Bound states of a waveguide link with two leads

· · · · A · · ·
· · · · B · · ·
· · · C D E · ↑
← F G H · I J K
· L · M · N · ·
· · · O · · · ·

The lettered columns are 5, 5, 5, 3, 5, 3 and 4 wide, and the rows, from the top, 5, 4, 3, 5, 3 and 3 high. Each arrow continues its row or column to infinity. With hard walls, bound the eigenvalues λₙ of −∇² below the continuum.

Bounds are rounded outwards (lower ones down, upper ones up). Gaps and binding energies come from the printed numbers.

The leads are 4 and 5 wide, so the continuum's edge is π²/25 = 0.3947842. Hersch's method gives each shared border its own number p, and adds p∫ψ² over that border to the energy on one side and −p∫ψ² on the other, which changes nothing in total. Each piece then separates into intervals with these Robin coefficients at their ends (∞ at walls), and λ₁ is at least the lowest piece's level. The table gives each interval's two coefficients and its ground state, with rounded constants and coordinates measured within the piece, and adds up the exact levels, each rounded down.

piece | x ends: ground state | y ends: ground state | level ≥
A | (∞, ∞): sin(πx/3) | (−0.9, ∞): sinh(0.900(5−y)) | 1.096 − 0.810 = 0.286
B | (∞, ∞): sin(πx/3) | (−0.9, 0.9): exp(−0.9y) | 1.096 − 0.810 = 0.286
C | (∞, 0.54): sin(0.482x) | (−0.28, ∞): sin(0.227(3−y)) | 0.232 + 0.051 = 0.283
D | (−0.54, −0.18): cosh(0.598(3−x) − 0.31) | (∞, 0.9): sin(0.804y) | −0.359 + 0.646 = 0.287
E | (0.18, ∞): sin(0.399(5−x)) | (−0.2, ∞): sin(0.351(3−y)) | 0.159 + 0.123 = 0.282
F | (0.33, 0.11): cos(0.260x − 0.90) | (0.43, ∞): sin(0.464(5−y)) | 0.067 + 0.215 = 0.282
G | (−0.11, −0.29): cosh(0.334x − 0.34) | (∞, ∞): sin(πy/5) | −0.112 + 0.394 = 0.282
H | (0.29, ∞): sin(0.432(5−x)) | (0.34, 0.28): cos(0.312y − 0.83) | 0.186 + 0.097 = 0.283
I | (∞, 0.3): sin(0.435x) | (0.43, 0.2): cos(0.306y − 0.95) | 0.189 + 0.093 = 0.282
J | (−0.3, 0.18): cosh(0.326(3−x) + 0.62) | (∞, ∞): sin(πy/5) | −0.106 + 0.394 = 0.288
K | (−0.18, ∞): sin(0.223(4−x)) | (∞, 0.58): sin(0.488y) | 0.049 + 0.238 = 0.287
L | (∞, ∞): sin(πx/5) | (∞, −0.43): sinh(0.320y) | 0.394 − 0.103 = 0.291
M | (∞, ∞): sin(πx/5) | (0.43, −0.34): sinh(0.327y + 1.0) | 0.394 − 0.108 = 0.286
N | (∞, ∞): sin(πx/5) | (∞, −0.43): sinh(0.320y) | 0.394 − 0.103 = 0.291
O | (∞, ∞): sin(πx/5) | (∞, −0.43): sinh(0.320y) | 0.394 − 0.103 = 0.291

The lead at F, with p = −0.33, has π²/25 − 0.33² ≥ 0.285 and the lead at K, with p = −0.58, has π²/16 − 0.58² ≥ 0.280. So λ₁ ≥ 0.280.

Cutting off a lead 1.5 widths down with a Robin wall of coefficient κ leaves a tail that costs at least its threshold minus κ². So λₙ is at least the smaller of that and the cut region's n-th level, which finite elements bound by Lehmann–Goerisch. The same functions, with tails that decay at the rate κ, give upper bounds. Binding is the edge minus the upper bound.

n | widest lead's κ | lower | upper | binding/edge | gap/binding
1 | 0.2812 | 0.315652 | 0.315658 | 20.0% | 0.0076%
2 | 0.256 | 0.329214 | 0.329221 | 16.6% | 0.011%
3 | 0.2276 | 0.342927 | 0.342934 | 13.1% | 0.014%

Neumann cuts at the arrows' tails (Robin ones in narrower leads) leave level 4 at or above 0.4940, so exactly three levels lie below the edge. The maps give the trial probabilities in percent (uncertified), with the sign of ψ, or ± where both signs matter.

n = 1, with 4% in the leads:
 ·  ·  · <1  ·  ·  ·
 ·  ·  · <1  ·  ·  ·
 ·  ·  4 <1 <1  ·  ·
24 21 39  · <1 <1 <1
 3  ·  5  · <1  ·  ·
 ·  · <1  ·  ·  ·  ·

n = 2, with under 1% in the leads:
  ·   ·   ·  <1   ·   ·   ·
  ·   ·   ·  <1   ·   ·   ·
  ·   ·  <1  <1  +7   ·   ·
 <1  <1  <1   · +64 +19  +5
 <1   ·  <1   ·  +5   ·   ·
  ·   ·  <1   ·   ·   ·   ·

n = 3, with 12% in the leads:
  ·   ·   ·  <1   ·   ·   ·
  ·   ·   ·  <1   ·   ·   ·
  ·   ·  −3  <1  <1   ·   ·
+42  ±5 −27   ·  <1  <1  <1
 +6   ·  −5   ·  <1   ·   ·
  ·   ·  <1   ·   ·   ·   ·